Moment hierarchy for the mixed-field Ising antiferromagnet on a 1/4-depleted square lattice, J = (1, 1), g = 0.6, h = 1

Spins 1/2 with Pauli matrices X, Y, Z sit on an infinite square lattice with 1/4 of its sites removed. Its 2D cell has six sites (A1, A2, B1, B2, C1, C2), and B1(0,−1) is B1 shifted by (0,−1) cells. Each cell's eight bonds form two symmetry classes:
class 1, J₁ = 1: A1–B1, A1–B2, A2–B1(0,−1), A2–B2(−1,−1) (making chains)
class 2, J₂ = 1: A1–C1, A1–C2, A2–C1, A2–C2 (making squares)
H = Σ J ZᵢZⱼ − h Σ Xᵢ − g Σ Zᵢ counts each bond once, with g = 0.6 and h = 1. Bound the ground-state energy per site, e.

Bounds and proved ranges are rounded outwards (lower ends down, upper ends up). Gaps and percentages come from the printed numbers.

Let z₁, z₂ be the means of ⟨ZZ⟩ over each class, x(A), x(B), x(C) those of ⟨X⟩ over each letter's sites and m(A), m(B), m(C) those of ⟨Z⟩ over each letter's sites. Then e = (2/3)z₁ + (2/3)z₂ − (1/3)x(A) − (1/3)x(B) − (1/3)x(C) − 0.2 m(A) − 0.2 m(B) − 0.2 m(C). Squares give a first bound. Products are symmetrized, so that anticommuting strings cancel, and a string outside H is bounded by ±1.
Call A1 site 0 and B1, B2, C1, C2 sites 1 to 4, with T₁ = Z₀Z₁+Z₀Z₂, T₂ = Z₀Z₃+Z₀Z₄, T₃ = X₀ and T₄ = Z₀. For V = −1.91 − 0.36 T₁ − 0.36 T₂ + T₃ − 0.25 T₄,
  0 ≤ V² = 3.6481 + 1.3752 T₁ + 1.3752 T₂ − 3.82 T₃ + 0.955 T₄ + 0.1296 T₁² + 0.2592 T₁T₂ − 0.72 T₁T₃ + 0.18 T₁T₄ + 0.1296 T₂² − 0.72 T₂T₃ + 0.18 T₂T₄ + T₃² − 0.5 T₃T₄ + 0.0625 T₄².
On average T₁ = 2z₁, T₂ = 2z₂, T₃ = x(A), T₄ = m(A), T₁² ≤ 4, T₁T₂ ≤ 4, T₁T₃ = 0, T₁T₄ = 2m(B), T₂² ≤ 4, T₂T₃ = 0, T₂T₄ = 2m(C), T₃² = 1, T₃T₄ = 0 and T₄² = 1, so 2.7504 z₁ + 2.7504 z₂ − 3.82 x(A) + 0.955 m(A) + 0.36 m(B) + 0.36 m(C) ≥ −6.7842.
Call B1 site 0 and A1, A2(0,1) sites 1 to 2, with T₁ = Z₀Z₁+Z₀Z₂, T₂ = X₀ and T₃ = Z₀. For V = −2.1 − 0.64 T₁ + T₂ + 0.69 T₃,
  0 ≤ V² = 4.41 + 2.688 T₁ − 4.2 T₂ − 2.898 T₃ + 0.4096 T₁² − 1.28 T₁T₂ − 0.8832 T₁T₃ + T₂² + 1.38 T₂T₃ + 0.4761 T₃².
On average T₁ = 2z₁, T₂ = x(B), T₃ = m(B), T₁² ≤ 4, T₁T₂ = 0, T₁T₃ = 2m(A), T₂² = 1, T₂T₃ = 0 and T₃² = 1, so 5.376 z₁ − 4.2 x(B) − 1.7664 m(A) − 2.898 m(B) ≥ −7.5245.
Call C1 site 0 and A1, A2 sites 1 to 2, with T₁ = Z₀Z₁+Z₀Z₂, T₂ = X₀ and T₃ = Z₀. For V = −2.1 − 0.64 T₁ + T₂ + 0.69 T₃,
  0 ≤ V² = 4.41 + 2.688 T₁ − 4.2 T₂ − 2.898 T₃ + 0.4096 T₁² − 1.28 T₁T₂ − 0.8832 T₁T₃ + T₂² + 1.38 T₂T₃ + 0.4761 T₃².
On average T₁ = 2z₂, T₂ = x(C), T₃ = m(C), T₁² ≤ 4, T₁T₂ = 0, T₁T₃ = 2m(A), T₂² = 1, T₂T₃ = 0 and T₃² = 1, so 5.376 z₂ − 4.2 x(C) − 1.7664 m(A) − 2.898 m(C) ≥ −7.5245.
Multiplying by 0.08726, 5/63 and 5/63 and adding gives e ≥ −1.78636 + R, with the remainder R = 0.0000001 z₁ + 0.0000001 z₂ − 0.0000002 x(A) − 0.00296 m(A) − 0.00142 m(B) − 0.00142 m(C) (rounded away from zero). Since z₁ ≥ −1, z₂ ≥ −1, x(A) ≤ 1, m(A) ≤ 1, m(B) ≤ 1 and m(C) ≤ 1, R ≥ −0.00581. So e ≥ −1.7922.

Any state bounds e from above. These repeat a unit along the given cell vectors, perhaps with commuting or disjoint gates on top, so that interval arithmetic can evaluate them on the infinite lattice.
optimized unit | repeated by | e ≤
twelve unentangled spins | (1,1) (1,−1) | −1.7091
twelve spins with 16 commuting gates exp(−iθSᶻSᶻ), one a bond, in local axes | (1,1) (1,−1) | −1.7113
one 12-site cluster | (1,1) (1,−1) | −1.7109
one 12-site cluster joined by two 3-site gates | (1,1) (1,−1) | −1.7114

The matrix ⟨P†Q⟩ over any list of operators is positive semidefinite in every state. A ground state averaged over symmetries keeps its energy, so entries can be equated under translations and 4 point operations, and many vanish or coincide by spin symmetries and time reversal. Optimizing over the remaining entries, or moments, is a semidefinite program, whose dual certificate is verified in interval arithmetic. Lists are centred on A1, B1 and C1, with 1 included, and reach is the sum of an operator's sites' distances from the centre, in bonds. For example, with A1, B1, C1, B2 as sites 0 to 3, the matrix's real part includes
P \ Q | Z₀ | Z₁ | Z₂ | Z₃ | iY₀
Z₀ | 1 | z₁ | z₂ | z₁ | x(A)
Z₁ | z₁ | 1 | ⟨Z₁Z₂⟩ | ⟨Z₁Z₃⟩ | 0
Z₂ | z₂ | ⟨Z₁Z₂⟩ | 1 | ⟨Z₂Z₃⟩ | 0
Z₃ | z₁ | ⟨Z₁Z₃⟩ | ⟨Z₂Z₃⟩ | 1 | 0
iY₀ | x(A) | 0 | 0 | 0 | 1

rung | operators added (how many at each centre) | moments | e ≥ | relative gap to −1.7114 | seconds
1 | X, Y, Z to reach 1 (15+9+9); H's own bond strings to reach 1 (4+2+2) | 56 | −1.7142 | 0.16% | <0.1
2 | X, Y, Z to reach 2 (24+27+24); H's own bond strings to reach 3 (8+8+8) | 185 | −1.7129 | 0.088% | 0.1
3 | other Pauli strings on bonds to reach 1 (32+16+16) | 391 | −1.7116 | 0.012% | 0.3
4 | products of spins two steps apart to reach 2 (81+63+54) | 1147 | −1.7115 | 0.0058% | 2
5 | other Pauli strings on bonds to reach 3 (64+64+64); three-spin products to reach 3 (270+189+189) | 4292 | −1.7115 | 0.0058% | 34
Three-spin products live on connected triples.

Starting from rung 4's −1.7115, each group of operators is either dropped or extended by one shell, and the extensions' gains were used to choose rung 5:
operators | e ≥ if dropped | next reach (how many) | moments | e ≥ if extended
X, Y, Z | −1.7115 | 3 (48+39+36) | 1873 | −1.7115
H's own bond strings | −1.7115 | 5 (16+14+12) | 1435 | −1.7115
other Pauli strings on bonds | −1.7115 | 3 (64+64+64) | 2460 | −1.7115
products of spins two steps apart | −1.7116 | not run | – | –
three-spin products | absent | 2 (162+27+27) | 1296 | −1.7115

Rung 4 raises the −1.7922 worked out above to −1.7115, with a separate certificate that isn't printed. So −1.7115 ≤ e ≤ −1.7114. Diagonalizing 12 sites with periods (1,1) (1,−1) gives an uncertified −1.7115. Minimizing and maximizing a mean under rung 4 and e ≤ −1.7114 bounds it too.
symmetry-averaged mean | rung 5, uncertified | best trial state | proved range
z₁ | −0.879 | −0.879 | −0.885 to −0.873
z₂ | −0.879 | −0.879 | −0.885 to −0.873
x(A) | 0.319 | 0.319 | not run
x(B) | 0.378 | 0.378 | not run
x(C) | 0.378 | 0.378 | not run
m(A) | −0.946 | −0.946 | not run
m(B) | 0.924 | 0.925 | not run
m(C) | 0.924 | 0.925 | 0.919 to 0.930
ZZ on A1–A2 (2 steps) | 0.895 | not run | 0.887 to 0.902
ZZ on A1–A2(0,1) (2 steps) | 0.894 | not run | 0.887 to 0.902
ZZ on A1–B1(1,0) (3 steps) | −0.875 | not run | −0.882 to −0.867
ZZ on A1–B1(0,−1) (3 steps) | −0.875 | not run | not run
ZZ on A1–A1(1,0) (4 steps) | 0.900 | not run | not run

At other values of h, rung 4 and a state with commuting gates, its repeating unit and angles chosen afresh for each row, give these bounds, beside some of the rung's uncertified means:
h | e ≥ | e ≤ | relative gap | x(A) | x(B) | x(C) | ZZ on A1–A2
0.25 | −1.5445 | −1.5444 | 0.0065% | 0.07 | 0.10 | 0.10 | 0.99
0.5 | −1.5777 | −1.5776 | 0.0063% | 0.15 | 0.19 | 0.19 | 0.98
0.75 | −1.6333 | −1.6332 | 0.0061% | 0.23 | 0.29 | 0.29 | 0.95
1.25 | −1.8129 | −1.8123 | 0.033% | 0.42 | 0.47 | 0.47 | 0.82
1.5 | −1.9388 | −1.9368 | 0.10% | 0.53 | 0.57 | 0.57 | 0.71
2 | −2.2708 | −2.2597 | 0.49% | 0.76 | 0.77 | 0.77 | 0.40